Testing the largest local energy for a well with exponential walls

(a) A particle on the line has H = −d²/dx² + V with V = e^(−2x) + e^x + e^(2x) (ħ²/2m = 1). E₀ is its lowest energy. Put y = e^(−x) > 0, so that y′ = −y and V = y² + 1/y + 1/y². Let φ > 0 have −φ′/φ = W, where W = −3y + 1 + 2/y. Prove or refute the claim E₀ ≤ sup Hφ/φ.
(b) As in (a), with V = e^(−2x) + 4e^x + e^(2x) (which becomes y² + 4/y + 1/y²) and W = −2y − 1/2 + 3/y.
(c) As in (a), with V = e^(−2x) + 9e^x + e^(2x) (which becomes y² + 9/y + 1/y²) and W = −y − 1 + 3/y.

Bounds are rounded outwards (lower ones down, upper ones up). Gaps and percentages come from the rounded numbers as printed.

(a) The local energy is U = Hφ/φ = V + W′ − W². Here
  W′ = 3y + 2/y and W² = 9y² − 6y − 11 + 4/y + 4/y²
  U = −8y² + 9y + 11 − 1/y − 3/y²
  y²(8 − U) = 8y⁴ − 9y³ − 3y² + y + 3 = (y − 1)²(8y² + 7y + 3) ≥ 0
so sup U ≤ 8. As W runs from −∞ to ∞, φ decays and its energy is an average of U, and the claim is true.

The other half of Barta's inequality, E₀ ≥ inf U, holds for any other W too, and needs no decay. With W = by + a/y, U = (1 − b²)y² − by − 2ab + (a + 1)/y + (1 − a²)/y², and inf U is largest near a = 1.00 and b = −0.961. For W = 1/y − y,
  W′ = y + 1/y and W² = y² − 2 + 1/y²
  U = y + 2 + 2/y
  y(U − 24/5) = y² − 14y/5 + 2 = (y − 7/5)² + 1/25 ≥ 0
so E₀ ≥ 24/5 = 4.8.

Upper bound. Take ψ = χ = y³ e^(−5y/2), so that ψ′/χ = 5y/2 − 3. Averaging over the normalized χ², ⟨yⁿ⁺¹⟩/⟨yⁿ⟩ = (n + 6)/5, so ⟨1/y²⟩ = 5/4, ⟨1/y⟩ = 1, ⟨y⟩ = 6/5 and ⟨y²⟩ = 42/25. Then
  kinetic = ⟨25y²/4 − 15y + 9⟩ = 21/2 − 18 + 9 = 3/2
  potential = ⟨y² + 1/y + 1/y²⟩ = 42/25 + 1 + 5/4 = 393/100
and E₀ ≤ 3/2 + 393/100 = 543/100 = 5.43.

So 4.80 ≤ E₀ ≤ 5.43, a gap of 27% of the zero-point energy (2.34). Numerically (uncertified) E₀ ≈ 5.285. On the same scale the lower bound misses it by 21%, and the upper bounds 8.00 and 5.43 by 116% and 6.2%.

(b) Here
  W′ = 2y + 3/y and W² = 4y² + 2y − 47/4 − 3/y + 9/y²
  U = −3y² + 47/4 + 10/y − 8/y²
  y²(43/4 − U) = 3y⁴ − y² − 10y + 8 = (y − 1)²(3y² + 6y + 8) ≥ 0
so sup U ≤ 43/4 = 10.75. As W runs from −∞ to ∞, φ decays and its energy is an average of U, and the claim is true.

With W = ky + b + a/y, U = (1 − k²)y² − (2bk + k)y − 2ak − b² + (−2ab + a + 4)/y + (1 − a²)/y², and inf U is largest near a = 1.00, b = 0.582 and k = −1.00. For W = −y + 1/2 + 1/y,
  W′ = y + 1/y and W² = y² − y − 7/4 + 1/y + 1/y²
  U = 2y + 7/4 + 4/y
  y(U − 37/5) = 2y² − 113y/20 + 4 = 2(y − 113/80)² + 31/3200 ≥ 0
so E₀ ≥ 37/5 = 7.4.

Upper bound. Take ψ = χ = y³ e^(−2y), so that ψ′/χ = 2y − 3. Averaging over the normalized χ², ⟨yⁿ⁺¹⟩/⟨yⁿ⟩ = (n + 6)/4, so ⟨1/y²⟩ = 4/5, ⟨1/y⟩ = 4/5, ⟨y⟩ = 3/2 and ⟨y²⟩ = 21/8. Then
  kinetic = ⟨4y² − 12y + 9⟩ = 21/2 − 18 + 9 = 3/2
  potential = ⟨y² + 4/y + 1/y²⟩ = 21/8 + 16/5 + 4/5 = 53/8
and E₀ ≤ 3/2 + 53/8 = 65/8 < 8.13.

So 7.40 ≤ E₀ ≤ 8.13, a gap of 27% of the zero-point energy (2.69). Numerically (uncertified) E₀ ≈ 8.015. On the same scale the lower bound misses it by 23%, and the upper bounds 10.75 and 8.13 by 102% and 4.3%.

(c) Here
  W′ = y + 3/y and W² = y² + 2y − 5 − 6/y + 9/y²
  U = −y + 5 + 18/y − 8/y²
  y²(43/3 − U) = y³ + 28y²/3 − 18y + 8 = y(y − 1)² + (34/3)(y − 57/68)² + 5/136 ≥ 0
so sup U ≤ 43/3 < 14.34. As W runs from −∞ to ∞, φ decays and its energy is an average of U, and the claim is true.

With W = ky + b + a/y, U = (1 − k²)y² − (2bk + k)y − 2ak − b² + (−2ab + a + 9)/y + (1 − a²)/y², and inf U is largest near a = 1.00, b = 1.01 and k = −1.00. For W = −y + 1 + 1/y,
  W′ = y + 1/y and W² = y² − 2y − 1 + 2/y + 1/y²
  U = 3y + 1 + 8/y
  y(U − 43/4) = 3y² − 39y/4 + 8 = 3(y − 13/8)² + 5/64 ≥ 0
so E₀ ≥ 43/4 = 10.75.

Upper bound. Take ψ = χ = y^(7/2) e^(−2y), so that ψ′/χ = 2y − 7/2. Averaging over the normalized χ², ⟨yⁿ⁺¹⟩/⟨yⁿ⟩ = (n + 7)/4, so ⟨1/y²⟩ = 8/15, ⟨1/y⟩ = 2/3, ⟨y⟩ = 7/4 and ⟨y²⟩ = 7/2. Then
  kinetic = ⟨4y² − 14y + 49/4⟩ = 14 − 49/2 + 49/4 = 7/4
  potential = ⟨y² + 9/y + 1/y²⟩ = 7/2 + 6 + 8/15 = 301/30
and E₀ ≤ 7/4 + 301/30 = 707/60 < 11.79.

So 10.75 ≤ E₀ ≤ 11.79, a gap of 33% of the zero-point energy (3.17). Numerically (uncertified) E₀ ≈ 11.701. On the same scale the lower bound misses it by 30%, and the upper bounds 14.34 and 11.79 by 83% and 2.8%.